A conformal image of the disc, of degree 9 and with twofold symmetry

The region is the image of |z| < 1 under f = z + z³/3 + 2z⁵/15 + 2z⁷/21 + z⁹/27. Bound the lowest eigenvalue λ of the continuum −∇² with a hard wall.

Bounds are rounded outwards (lower ones down, upper ones up). Gaps and percentages come from the printed bounds.

Here f′ = 1 + z² + 2z⁴/3 + 2z⁶/3 + z⁸/3. As (1 − z²)f′ = 1 − z⁴/3 − z⁸/3 − z¹⁰/3 has a positive real part, f is close-to-convex and so one-to-one (Kaplan). Pulled back to the disc, with z = r exp(iθ), the problem is −∇²ψ = λ|f′|²ψ. The area is π(1 + 1/3 + 4/45 + 4/63 + 1/81) ≤ 1.49806π, so with j = 2.4048255…, Faber–Krahn gives λ ≥ j²/1.49806 ≥ 3.860. The trial state 1 − r² gives λ ≤ 1/(1/6 + 1/60 + 2/945 + 1/1134 + 1/8910) ≤ 5.364. The torsion function solves −∇²w₁ = |f′|² term by term:

source | term of w₁ | ∫source×w₁/π
1 | (1 − r²)/4 | 0.151830
r⁴ | (1 − r⁶)/36 | 0.027004
4r⁸/9 | (1 − r¹⁰)/225 | 0.004964
4r¹²/9 | (1 − r¹⁴)/441 | 0.002715
r¹⁶/9 | (1 − r¹⁸)/2916 | 0.000428
2r² × cos 2θ | (r² − r⁴)/6 × cos 2θ | 0.019327
4r⁶/3 × cos 2θ | (r² − r⁸)/45 × cos 2θ | 0.005375
8r¹⁰/9 × cos 2θ | 2(r² − r¹²)/315 × cos 2θ | 0.001970
4r¹⁴/9 × cos 2θ | (r² − r¹⁶)/567 × cos 2θ | 0.000624
4r⁴/3 × cos 4θ | (r⁴ − r⁶)/15 × cos 4θ | 0.002440
4r⁸/3 × cos 4θ | (r⁴ − r¹⁰)/63 × cos 4θ | 0.001345
4r¹²/9 × cos 4θ | (r⁴ − r¹⁴)/405 × cos 4θ | 0.000284
4r⁶/3 × cos 6θ | (r⁶ − r⁸)/21 × cos 6θ | 0.000743
2r¹⁰/3 × cos 6θ | (r⁶ − r¹²)/162 × cos 6θ | 0.000234
2r⁸/3 × cos 8θ | (r⁸ − r¹⁰)/54 × cos 8θ | 0.000069

The last column adds up to m₁ ≤ 0.21936. The disc with the same torsional rigidity πm₁ has a lower level (Kohler-Jobin), so λ ≥ j²/√(8m₁) ≥ 4.3655. Iterate −∇²wₙ₊₁ = |f′|²wₙ exactly, with mₙ = ∫|f′|²wₙ/π and m₀ = area/π. Then wₙ has the energy m₂ₙ₋₁/m₂ₙ, an upper bound, and the variance m₂ₙ₋₂/m₂ₙ − (m₂ₙ₋₁/m₂ₙ)². From below, Payne–Rayner's (∫ψ)² ≥ (4π/λ)∫ψ² gives λ²ⁿ⁺¹ ≥ 4/m₂ₙ, and Temple can use λ₂ ≥ 7.72, twice Faber–Krahn's bound (Krahn–Szegő).

n | m₂ₙ₋₁ | m₂ₙ | variance | Payne–Rayner | Temple | upper | Temple's gap/upper | time so far
1 | 0.2193517 | 0.04250338 | 8.612 | 4.5486 | 1.795 | 5.161 | 65% | 5 ms
2 | 0.008520989 | 0.001721475 | 0.19 | 4.7122 | 4.881 | 4.950 | 1.4% | 30 ms
3 | 0.0003485796 | 7.063752×10⁻⁵ | 0.0186 | 4.7753 | 4.9280 | 4.93477 | 0.14% | 0.1 s

The best mixtures of the first two, three and four iterates put λ in [4.898, 4.940], [4.93173, 4.93273] and [4.932671, 4.932675]. Against the last upper bound, Faber–Krahn is 22% too low, and Kohler-Jobin 11%.